A Delsarte–Yudin test of the axes through an eigenspace embedding of the point graph of a generalized quadrangle of order (5, 3) as a ground state of 1/(r² + 2) on ℝP⁴⁴

N = 96 undirected axes in ℝ⁴⁵ act as classical particles. Two at an angle θ have the distance r = sin θ. The energy E sums 1/(r² + 2) over all 4560 pairs, and E₀ is its minimum. The candidate is the axes through the vertices of the point graph of a generalized quadrangle of order (5, 3), which is distance-regular with intersection array {20, 15; 1, 4}, projected on the eigenspace 4 of its adjacency matrix and normalized.

Bounds are rounded outwards (lower ones down, upper ones up). Unlike other decimals, differences from a bound (also as percentages) use its printed value.

A vertex has 20, 75 others at graph distances 1, 2. The eigenvalue equation for the inner products t_i at distance i reads 20t₁ = 4, 1 + 4t₁ + 15t₂ = 4t₁, so they are 1/5, −1/15. Their squares sum to 32/15 over all vertices, which confirms the dimension 96/(32/15) = 45. For axes these inner products are squared.

With t = cos²θ, a pair has f(t) = 1/(3 − t). The zonal polynomials of ℝP⁴⁴ are P₁ = (45t − 1)/44, P₂ = (2303t² − 282t + 3)/2024, P₃ = (44149t³ − 12495t² + 735t − 5)/32384, … Decimals are calculated from unrounded values, and then rounded.
t | partners n | f | P₁ | P₂ | P₃
1/225 | 75 | 225/674 | −1/55 | 1031/1164375 | −6.1026×10⁻⁵
1/25 | 20 | 25/74 | 1/55 | −359/158125 | 883/3953125
So E/N = ½ Σ n f = 792875/49876. The candidate's structure factors S_k = 1 + Σ n P_k are S₁ = 0, S₂ = 871808/853875, S₃ = 0.99989, so it's a 1-design. Any configuration's S_k are sums of squares, and for h = Σ c_k P_k,
2E/N = 96c₀ − h(1) + Σ n (f − h) + Σ_(k≥1) c_k S_k.
A bound needs h ≤ f and c₁, c₂, … ≥ 0.

Interpolating f at its own 1/225, 1/225, 1/25, 1/25 gives Newton coefficients 225/674, 50625/454276, 0.0376490075, 0.0127192593, and h = 0.335856832 + 0.113299175 P₁ + 0.0357051594 P₂ + 0.00932978081 P₃. It proves E₀/N ≥ 15.87403, and misses the candidate by (c₂S₂ + c₃S₃)/2 ≈ 0.0229.

With S₁ = 0 the 95 partners have the mean t = 17/1425, so Jensen's inequality suggests a tangent nearby. At t = 1/84, f = 84/251 and f′ = 7056/63001, so the tangent is h = 105784/315005 + (34496/315005) P₁. The slack f − h = (7056/63001)(t − 1/84)²/(3 − t) is nonnegative on [0, 1). Hence E₀/N ≥ (96c₀ − h(1))/2 = (96 × 105784/315005 − 28056/63001)/2, and
15.896547 ≤ E₀/N ≤ 15.896925.

These bounds differ by 0.000378, which is 0.67% of the 0.0563 saved over random positions. Of the slack, 20.7% comes from t = 1/225 and 79.3% from t = 1/25.